Five strictly correlated dipoles in an exponential dot with a Gaussian core

In the continuous plane, five dipoles have a density ρ that is the sum of a part ∝ exp(−r²), holding 2, and a part ∝ exp(−2r/3), holding 3. Pairs at distance d repel with w = 1/d³. V is the least mean repulsion of any plan, a joint distribution of the 5 positions with density ρ.

Bounds on V are rounded outwards (lower ones down, upper ones up), and percentages come from the printed numbers unless stated otherwise.

A first bound uses only ∫r²ρ = 2·1 + 3·13.5 = 42.5. As Σ_{i<j} d² = 5Σ|r_i|² − |Σr_i|², the mean d² of the 10 pairs is at most (1/2)·42.5 = 21.25, and since w is falling and convex in d², V is at least 10 times w at that d²: V ≥ 0.10.

Upper bounds. The mean number N(r) within r is 1, 2, … at r = 0.693, 1.15, 1.87, 3.43. Cut ρ into 2000 thin annuli of equal weight, deal them into 400 equally likely configurations, optimize each one's angles and rotate it at random. Placing dipoles at N(r) = t, 1 + t, 2 + t, … for 0 < t < 1 gives V ≤ 1.23573, the zigzag t, 2 − t, 2 + t, 4 − t, 4 + t gives 1.03848, and annealing the deal gives 1.00926 (3 s).

Lower bounds. Suppose w ≥ g = u(r) + u(r′) + Σ_{l≤L} K_l(r, r′) cos lθ at all radii and mutual angles θ, where each kernel K_l is positive semidefinite. Summed over all pairs and self-pairs, its term is a sum of squared multipole moments, which average at least those of ρ (zero for l > 0). So V ≥ 4∫ρu + ½∬ρρK₀ − ½Σ∫ρK_l(r, r). A semidefinite program finds g in 18 radial splines, and interval arithmetic checks it everywhere, lowering it slightly where needed. Gaps to the best plan are relative to its repulsion:
L | unknowns | V ≥ | gap | time | g at r = r′ = 1.4
0 | 171 | 0.70012 | 31% | 4 s | 0.0456
1 | 342 | 0.99717 | 1.2% | 7 s | 0.1194 + 0.1090 cos θ
2 | 513 | 1.00651 | 0.27% | 10 s | 0.1452 + 0.1350 cos θ + 0.0220 cos 2θ
3 | 684 | 1.00652 | 0.27% | 9 s | 0.1449 + 0.1349 cos θ + 0.0218 cos 2θ
4 | 855 | 1.00666 | 0.26% | 10 s | 0.1452 + 0.1357 cos θ + 0.0219 cos 2θ + 0.0001 cos 4θ
Terms of g under 0.00005 in size are left out.

So 1.00666 ≤ V ≤ 1.00926. What follows is uncertified. In the best plan, multipole fluctuations account for 30% of the unrounded gap (l = 0), 6% (l = 1), 7% (l = 2) and 2% (l = 4). The rest is any other l, w − g on the plan's pairs, and discretization.

The bound's derivative approximates the Kantorovich potential v = δV/δρ; a trap −v would balance the repulsion. The last three columns are averages over the best plan, for a dipole at r and for the count within r:
r | N(r) | ρ | v − v(6.6) | outward force | distance to nearest neighbour | count's variance
0.28 | 0.20 | 0.76 | 1.78 | 0.89 | 1.4 | 0.16
0.51 | 0.60 | 0.64 | 1.54 | 1.2 | 1.3 | 0.24
0.73 | 1.08 | 0.50 | 1.26 | 1.3 | 1.3 | 0.08
0.93 | 1.54 | 0.38 | 1.01 | 1.2 | 1.4 | 0.26
1.2 | 2.10 | 0.25 | 0.735 | 0.91 | 1.4 | 0.33
1.4 | 2.44 | 0.17 | 0.575 | 0.71 | 1.6 | 0.32
1.8 | 2.93 | 0.089 | 0.355 | 0.41 | 1.8 | 0.09
2.4 | 3.42 | 0.045 | 0.183 | 0.19 | 2.3 | 0.24
3.3 | 3.94 | 0.024 | 0.0779 | 0.072 | 3.0 | 0.30
4.5 | 4.40 | 0.011 | 0.0270 | 0.025 | 4.1 | 0.24
6.6 | 4.80 | 0.0026 | 0 | 0.0060 | 6.2 | 0.16

How closely the rounded series for g follow w at r = r′ = 1.4:
θ | w | L = 1 | L = 2 | L = 4
15° | 20.4849 | 0.2247 | 0.2947 | 0.2953
30° | 2.6275 | 0.2138 | 0.2731 | 0.2736
45° | 0.8128 | 0.1965 | 0.2407 | 0.2411
60° | 0.3644 | 0.1739 | 0.2017 | 0.2021
75° | 0.2019 | 0.1476 | 0.1611 | 0.1614
90° | 0.1288 | 0.1194 | 0.1232 | 0.1234
105° | 0.0912 | 0.0912 | 0.0912 | 0.0912
120° | 0.0701 | 0.0649 | 0.0667 | 0.0664
150° | 0.0505 | 0.0250 | 0.0393 | 0.0386
180° | 0.0456 | 0.0104 | 0.0322 | 0.0315

Each program's dual is a relaxed pair distribution. In any plan 5 + 2⟨Σ_{i<j} cos lθ⟩ is a mean square, but these distributions need to keep it nonnegative only for l ≤ L:
l | L = 1 | L = 2 | L = 4 | plan
1 | 0.4 | 0.9 | 0.9 | 1.4
2 | −7 | 1.2 | 1.2 | 0.8
3 | 12 | 5 | 4 | 1.4
4 | 11 | 13 | 12 | 12
5 | −2.1 | −0.7 | −1.0 | 1.6
6 | 8 | 6 | 5 | 6

Some of the plan's configurations, as radii and angles from the outermost, with their repulsion before rounding:
7.9 at 0°, 2.1 at 83°, 1.6 at 299°, 1.2 at 193°, 0.20 at 40°: repulsion 0.902
3.0 at 0°, 3.0 at 89°, 1.2 at 276°, 1.2 at 174°, 0.35 at 43°: repulsion 1.04
4.7 at 0°, 2.6 at 93°, 1.4 at 282°, 0.88 at 181°, 0.46 at 27°: repulsion 1.03
6.7 at 0°, 2.2 at 97°, 1.8 at 271°, 0.71 at 7°, 0.56 at 180°: repulsion 0.970
4.0 at 0°, 3.8 at 109°, 0.95 at 290°, 0.91 at 179°, 0.65 at 53°: repulsion 1.10